Temple's inequality by Wick ordering in two dimensions

(a) A particle in two dimensions has H = −∇² + V with V = x⁴ + x²y²/2 + y⁴/5 + y² (ħ²/2m = 1). E₀ is its lowest energy. Enclose E₀ from the mean and variance of H in a Gaussian.
(b) As in (a), with V = x⁴ + x²y²/2 + y⁴/5 + x² + y².

Bounds are rounded outwards (lower ones down, upper ones up), and energy variances are rounded up. Gaps and percentages come from the rounded numbers as printed.

(a) The ground state is unchanged by every reversal of coordinates that keeps V; let E₁ be the next such level. With V₀ = 9x²/4 + 9y²/4,
  V − V₀ = (x² + y²/4 − 9/8)² + (11/80)(y² − 5/2)² − 17/8
V₀'s first such excited state is the one that grows as x² times its Gaussian, at 3/2 + 3/2 + 3 + 3 = 9, so E₁ ≥ 9 − 17/8 = 55/8 = ρ. If E₁ ≥ ρ, then (H − E₀)(H − ρ) ≥ 0, so a state of mean energy η < ρ and variance σ² gives Temple's bounds η − σ²/(ρ − η) ≤ E₀ ≤ η.

If a Gaussian φ² gives x the variance α, the Wick powers :x²: = x² − α, :x³: = x³ − 3αx and :x⁴: = x⁴ − 6αx² + 3α² are orthogonal, with ⟨(:xⁿ:)²⟩ = n!αⁿ. Mixed powers are their products. In them, the constant term of Hφ/φ is η and the rest gives σ².

Take φ = e^(−x² − y²/2), with variances (1/4, 1/2). Then
  Hφ/φ = x⁴ + x²y²/2 + y⁴/5 − 4x² + 3
    = :x⁴: + (1/2):x²y²: + (1/5):y⁴: − (9/4):x²: + (29/40):y²: + 12/5
  σ² = (3/32) + (1/2)²(1/16) + (1/5)²(3/2) + (9/4)²(1/8) + (29/40)²(1/2) ≤ 1.07
with 59% of that from :x²:. So η = 12/5 and E₀ ≥ 12/5 − 1.07/(55/8 − 12/5) = 1934/895 > 2.160.

Take φ = e^(−5x²/6 − 2y²/3), with variances (3/10, 3/8). Then
  Hφ/φ = x⁴ + x²y²/2 + y⁴/5 − 25x²/9 − 7y²/9 + 3
    = :x⁴: + (1/2):x²y²: + (1/5):y⁴: − (569/720):x²: − (8/45):y²: + 3657/1600
  σ² = (243/1250) + (1/2)²(81/1600) + (1/5)²(243/512) + (569/720)²(9/50) + (8/45)²(9/32) ≤ 0.348
with 56% of that from :x⁴:. So η = 3657/1600 and E₀ ≥ 3657/1600 − 0.348/(55/8 − 3657/1600) > 2.209.

So 2.209 ≤ E₀ ≤ 2.286, a gap of 3.4% of the zero-point energy. Numerically (uncertified) E₀ ≈ 2.2489. On the same scale the lower bounds 2.160 and 2.209 miss it by 4.0% and 1.8%, and the upper bounds 2.400 and 2.286 by 6.7% and 1.6%.

(b) With V₀ = 9x²/4 + 9y²/4,
  V − V₀ = (x² + y²/4 − 5/8)² + (11/80)(y² − 75/22)² − 175/88
V₀'s first such excited state is the one that grows as x² times its Gaussian, at 3/2 + 3/2 + 3 + 3 = 9, so E₁ ≥ 9 − 175/88 > 7 = ρ.

Take φ = e^(−x² − y²/2), with variances (1/4, 1/2). Then
  Hφ/φ = x⁴ + x²y²/2 + y⁴/5 − 3x² + 3
    = :x⁴: + (1/2):x²y²: + (1/5):y⁴: − (5/4):x²: + (29/40):y²: + 53/20
  σ² = (3/32) + (1/2)²(1/16) + (1/5)²(3/2) + (5/4)²(1/8) + (29/40)²(1/2) ≤ 0.628
with 42% of that from :y²:. So η = 53/20 and E₀ ≥ 53/20 − 0.628/(7 − 53/20) = 21799/8700 > 2.505.

Take φ = e^(−9x²/10 − 3y²/5), with variances (5/18, 5/12). Then
  Hφ/φ = x⁴ + x²y²/2 + y⁴/5 − 56x²/25 − 11y²/25 + 3
    = :x⁴: + (1/2):x²y²: + (1/5):y⁴: − (73/200):x²: + (179/900):y²: + 559/216
  σ² = (625/4374) + (1/2)²(625/11664) + (1/5)²(625/864) + (73/200)²(25/162) + (179/900)²(25/72) ≤ 0.22
with 65% of that from :x⁴:. So η = 559/216 and E₀ ≥ 559/216 − 0.22/(7 − 559/216) > 2.538.

So 2.538 ≤ E₀ ≤ 2.588, a gap of 1.9% of the zero-point energy. Numerically (uncertified) E₀ ≈ 2.5706. On the same scale the lower bounds 2.505 and 2.538 miss it by 2.6% and 1.3%, and the upper bounds 2.650 and 2.588 by 3.1% and 0.68%.